The Neumann gap of a polyomino of 13 squares

· A B · · ·
· C D E F G
H I J K · ·
· L M · · ·

With ∂ψ/∂n = 0 on the boundary of these 13 unit squares, the continuum −∇² has λ₁ = 0. Bound λ₂. Refine the bounds with high-order elements.

Bounds are rounded outwards (lower ones down, upper ones up). Widths come from the printed bounds.

Let m be the mean of ψ on a square. Over adjacent pairs, Σ(m − m′)² ≤ ∫|∇ψ|², and the variance within the squares is at most ∫|∇ψ|²/π². Adding the variances between and within them gives 1/λ₂ ≤ 1/a + 1/π², where a is the gap of the squares' graph Laplacian.

Dropping AC, IJ, JK and LM leaves a tree. Join every pair of squares by its path. By Cauchy–Schwarz, 13/a is at most the largest total length of the paths through one link.

link | smaller side | sizes | each side's summed distances to it | total length
CD | CHIL | 4, 9 | 5, 14 | 4×9 + 9×5 + 4×14 = 137
DE | EFGK | 4, 9 | 4, 15 | 4×9 + 9×4 + 4×15 = 132
CI | HIL | 3, 10 | 2, 23 | 3×10 + 10×2 + 3×23 = 119
EF | FG | 2, 11 | 1, 25 | 2×11 + 11×1 + 2×25 = 83
BD | AB | 2, 11 | 1, 20 | 2×11 + 11×1 + 2×20 = 73
DJ | JM | 2, 11 | 1, 20 | 2×11 + 11×1 + 2×20 = 73
FG | G | 1, 12 | 0, 36 | 12 + 36 = 48
HI | H | 1, 12 | 0, 34 | 12 + 34 = 46
IL | L | 1, 12 | 0, 34 | 12 + 34 = 46
AB | A | 1, 12 | 0, 31 | 12 + 31 = 43
JM | M | 1, 12 | 0, 31 | 12 + 31 = 43
EK | K | 1, 12 | 0, 27 | 12 + 27 = 39

So a ≥ 13/137 and λ₂ ≥ 0.0939. The full Laplacian has the diagonal (2, 2, 3, 4, 3, 2, 1, 1, 4, 4, 2, 2, 2). With 0.267 taken off it, the pivots are 1.73, 1.16, 1.87, 1.66, 2.13, 1.26, −0.058, 0.733, 1.85, 3.23, 3.01, 1.01, 0.015. Only G's is negative, so a > 0.267 and λ₂ ≥ 0.259. From above, try a bilinear ψ with these corner values:

 · −5 −4 −3  ·  ·  ·
 · −5 −4  0 11 20 24
−9 −7 −4  1  8 20 24
−9 −8 −6 −2  2  ·  ·
 · −7 −6 −5  ·  ·  ·

Summed from A to M, ∫|∇ψ|² = (6 + 60 + 34 + 124 + 508 + 684 + 96 + 16 + 52 + 160 + 312 + 16 + 60)/6 = 1064/3, ∫ψ² = (732 + 300 + 916 + 172 + 1150 + 8172 + 17472 + 2458 + 1432 + 352 + 336 + 1648 + 840)/36 = 8995/9 and ∫ψ = 5/4. Without its mean, ψ gives λ₂ ≤ 0.355. On triangles of diameter h, Crouzeix–Raviart elements with Liu's correction, and conforming linear ones, give these lower and upper bounds:

h | edges | lower | upper | width/upper | time
1 | 88 | 0.287 | 0.354 | 19% | 6 ms
1/2 | 332 | 0.305 | 0.331 | 7.9% | 10 ms
1/4 | 1288 | 0.3121 | 0.3218 | 3.0% | 30 ms
1/8 | 5072 | 0.3149 | 0.3187 | 1.2% | 0.2 s (also bounding λ₃ to λ₆)

The finest mesh also proves λ₃ ≥ ρ = 0.674. For a normalized trial state u of energy Λ < ρ and a field σ with div σ = −Λu and σ·n = 0 on the walls, let η² = ∫|σ − ∇u|². Lehmann–Goerisch gives 1/λ₂ ≤ 1/Λ + ρη²/(Λ²(ρ − Λ)).

degree | triangles | η² | lower | upper Λ | width/upper | time
2 | 52 | 0.00693 | 0.308 | 0.3217 | 4.3% | 10 ms
3 | 172, graded | 9.5×10⁻⁵ | 0.31666 | 0.316847 | 0.059% | 20 ms
4 | 292, graded | 2.6×10⁻⁶ | 0.3167751 | 0.3167801 | 0.0016% | 50 ms